Keeping one direction of a positive remainder for a sech-type well on the line

(a) A particle on the line has H = −d²/dx² + V with V = −4 sech²x − 6 sech⁴x (ħ²/2m = 1). E₀ is its lowest energy. Compare V with a solvable potential, then improve that bound by the Cauchy–Schwarz inequality.
(b) As in (a), with V = −12 sech²x − 6 sech⁴x.
(c) As in (a), with V = −20 sech²x − 6 sech⁴x.

Bounds are rounded outwards (lower ones down, upper ones up). Percentages come from the rounded numbers as printed.

(a) The ground state has no node, so work among even states. Put y = sech²x ∈ (0, 1], so that y′ = −2y tanh x, tanh²x = 1 − y and V = −4y − 6y².

With the Pöschl–Teller potential V₀ = −12y, H₀ has levels eₙ = −(3 − 2n)² for n < 3/2, and a continuum from 0. It has φ = sech³x at energy e₀ = −9 and a gap Δ = 8 above it. The remainder P = V − V₀ is nonnegative,
  V − V₀ = 8y − 6y² = y(8 − 6y) ≥ 0
and dropping it gives E₀ ≥ −9.

Keep instead P ≥ |Pφ⟩⟨Pφ|/⟨P⟩ and H₀ ≥ e₀ + Δ(1 − |φ⟩⟨φ|). Their sum exceeds e₀ by at least the lower eigenvalue δ of a 2 × 2 matrix on the span of φ and Pφ, with trace Δ + ⟨P²⟩/⟨P⟩ and determinant Δ⟨P⟩. Averaging over the normalized φ², ⟨yⁿ⁺¹⟩/⟨yⁿ⟩ = 2(n + 3)/(2n + 7), so ⟨y⟩ = 6/7, ⟨y²⟩ = 16/21, ⟨y³⟩ = 160/231 and ⟨y⁴⟩ = 640/1001. Then
  ⟨P⟩ = ⟨8y − 6y²⟩ = 48/7 − 32/7 = 16/7
  ⟨P²⟩ = ⟨64y² − 96y³ + 36y⁴⟩ = 1024/21 − 5120/77 + 23040/1001 = 15872/3003
  trace = 8 + (15872/3003)/(16/7) = 4424/429 and determinant = 128/7
so E₀ ≥ −9 + δ = −9 + 2212/429 − √((2212/429)² − 128/7) > −6.7249. From above, φ itself gives E₀ ≤ −9 + 16/7 = −47/7 < −6.7142.

Take ψ = (1 + 2y/3)φ with φ = (sech x)^(5/2), so that ψ′/φ = (−5/2 − 3y) tanh x. Averaging over the normalized φ², ⟨yⁿ⁺¹⟩/⟨yⁿ⟩ = (2n + 5)/(2(n + 3)), so ⟨y⟩ = 5/6, ⟨y²⟩ = 35/48, ⟨y³⟩ = 21/32 and ⟨y⁴⟩ = 77/128. Then
  norm = ⟨1 + 4y/3 + 4y²/9⟩ = 1 + 10/9 + 35/108 = 263/108
  kinetic = ⟨25/4 + 35y/4 − 6y² − 9y³⟩ = 25/4 + 175/24 − 35/8 − 189/32 = 313/96
  potential = ⟨−4y − 34y²/3 − 88y³/9 − 8y⁴/3⟩ = −10/3 − 595/72 − 77/12 − 77/48 = −2825/144
and E₀ ≤ (313/96 − 2825/144)/(263/108) = −14133/2104 < −6.7172.

So −6.7249 ≤ E₀ ≤ −6.7172, a gap of 0.23% of the zero-point energy (3.28). Numerically (uncertified) E₀ ≈ −6.71747. On the same scale the lower bounds −9.0000 and −6.7249 miss it by 70% and 0.23%, and the upper bounds −6.7142 and −6.7172 by 0.10% and 0.0082%. The projection recovers 99.7% of what dropping P lost.

(b) Put y = sech²x ∈ (0, 1], so that y′ = −2y tanh x, tanh²x = 1 − y and V = −12y − 6y².

With the Pöschl–Teller potential V₀ = −20y, H₀ has levels eₙ = −(4 − 2n)² for n < 2, and a continuum from 0. It has φ = sech⁴x at energy e₀ = −16 and a gap Δ = 12 above it. The remainder P = V − V₀ is nonnegative,
  V − V₀ = 8y − 6y² = y(8 − 6y) ≥ 0
and dropping it gives E₀ ≥ −16.

Averaging over the normalized φ², ⟨yⁿ⁺¹⟩/⟨yⁿ⟩ = 2(n + 4)/(2n + 9), so ⟨y⟩ = 8/9, ⟨y²⟩ = 80/99, ⟨y³⟩ = 320/429 and ⟨y⁴⟩ = 896/1287. Then
  ⟨P⟩ = ⟨8y − 6y²⟩ = 64/9 − 160/33 = 224/99
  ⟨P²⟩ = ⟨64y² − 96y³ + 36y⁴⟩ = 5120/99 − 10240/143 + 3584/143 = 512/99
  trace = 12 + (512/99)/(224/99) = 100/7 and determinant = 896/33
so E₀ ≥ −16 + δ = −16 + 50/7 − √((50/7)² − 896/33) > −13.74273. From above, φ itself gives E₀ ≤ −16 + 224/99 = −1360/99 < −13.73737.

Take ψ = (1 + 2y/3)φ with φ = (sech x)^(7/2), so that ψ′/φ = (−7/2 − 11y/3) tanh x. Averaging over the normalized φ², ⟨yⁿ⁺¹⟩/⟨yⁿ⟩ = (2n + 7)/(2(n + 4)), so ⟨y⟩ = 7/8, ⟨y²⟩ = 63/80, ⟨y³⟩ = 231/320 and ⟨y⁴⟩ = 429/640. Then
  norm = ⟨1 + 4y/3 + 4y²/9⟩ = 1 + 7/6 + 7/20 = 151/60
  kinetic = ⟨49/4 + 161y/12 − 110y²/9 − 121y³/9⟩ = 49/4 + 1127/96 − 77/8 − 9317/960 = 1491/320
  potential = ⟨−12y − 22y² − 40y³/3 − 8y⁴/3⟩ = −21/2 − 693/40 − 77/8 − 143/80 = −3139/80
and E₀ ≤ (1491/320 − 3139/80)/(151/60) = −33195/2416 < −13.73965.

So −13.74273 ≤ E₀ ≤ −13.73965, a gap of 0.072% of the zero-point energy (4.26). Numerically (uncertified) E₀ ≈ −13.739807. On the same scale the lower bounds −16.00000 and −13.74273 miss it by 53% and 0.069%, and the upper bounds −13.73737 and −13.73965 by 0.057% and 0.0037%. The projection recovers 99.9% of what dropping P lost.

(c) Put y = sech²x ∈ (0, 1], so that y′ = −2y tanh x, tanh²x = 1 − y and V = −20y − 6y².

With the Pöschl–Teller potential V₀ = −30y, H₀ has levels eₙ = −(5 − 2n)² for n < 5/2, and a continuum from 0. It has φ = sech⁵x at energy e₀ = −25 and a gap Δ = 16 above it. The remainder P = V − V₀ is nonnegative,
  V − V₀ = 10y − 6y² = y(10 − 6y) ≥ 0
and dropping it gives E₀ ≥ −25.

Averaging over the normalized φ², ⟨yⁿ⁺¹⟩/⟨yⁿ⟩ = 2(n + 5)/(2n + 11), so ⟨y⟩ = 10/11, ⟨y²⟩ = 120/143, ⟨y³⟩ = 112/143 and ⟨y⁴⟩ = 1792/2431. Then
  ⟨P⟩ = ⟨10y − 6y²⟩ = 100/11 − 720/143 = 580/143
  ⟨P²⟩ = ⟨100y² − 120y³ + 36y⁴⟩ = 12000/143 − 13440/143 + 64512/2431 = 40032/2431
  trace = 16 + (40032/2431)/(580/143) = 49448/2465 and determinant = 9280/143
so E₀ ≥ −25 + δ = −25 + 24724/2465 − √((24724/2465)² − 9280/143) > −20.94545. From above, φ itself gives E₀ ≤ −25 + 580/143 = −2995/143 < −20.94405.

Take ψ = (1 + 2y/5)φ with φ = (sech x)^(9/2), so that ψ′/φ = (−9/2 − 13y/5) tanh x. Averaging over the normalized φ², ⟨yⁿ⁺¹⟩/⟨yⁿ⟩ = (2n + 9)/(2(n + 5)), so ⟨y⟩ = 9/10, ⟨y²⟩ = 33/40, ⟨y³⟩ = 429/560 and ⟨y⁴⟩ = 1287/1792. Then
  norm = ⟨1 + 4y/5 + 4y²/25⟩ = 1 + 18/25 + 33/250 = 463/250
  kinetic = ⟨81/4 + 63y/20 − 416y²/25 − 169y³/25⟩ = 81/4 + 567/200 − 1716/125 − 72501/14000 = 58497/14000
  potential = ⟨−20y − 22y² − 8y³ − 24y⁴/25⟩ = −18 − 363/20 − 429/70 − 3861/5600 = −240621/5600
and E₀ ≤ (58497/14000 − 240621/5600)/(463/250) < −20.94475.

So −20.94545 ≤ E₀ ≤ −20.94475, a gap of 0.014% of the zero-point energy (5.06). Numerically (uncertified) E₀ ≈ −20.944789. On the same scale the lower bounds −25.00000 and −20.94545 miss it by 80% and 0.013%, and the upper bounds −20.94405 and −20.94475 by 0.015% and under 0.001%. The projection recovers 99.98% of what dropping P lost.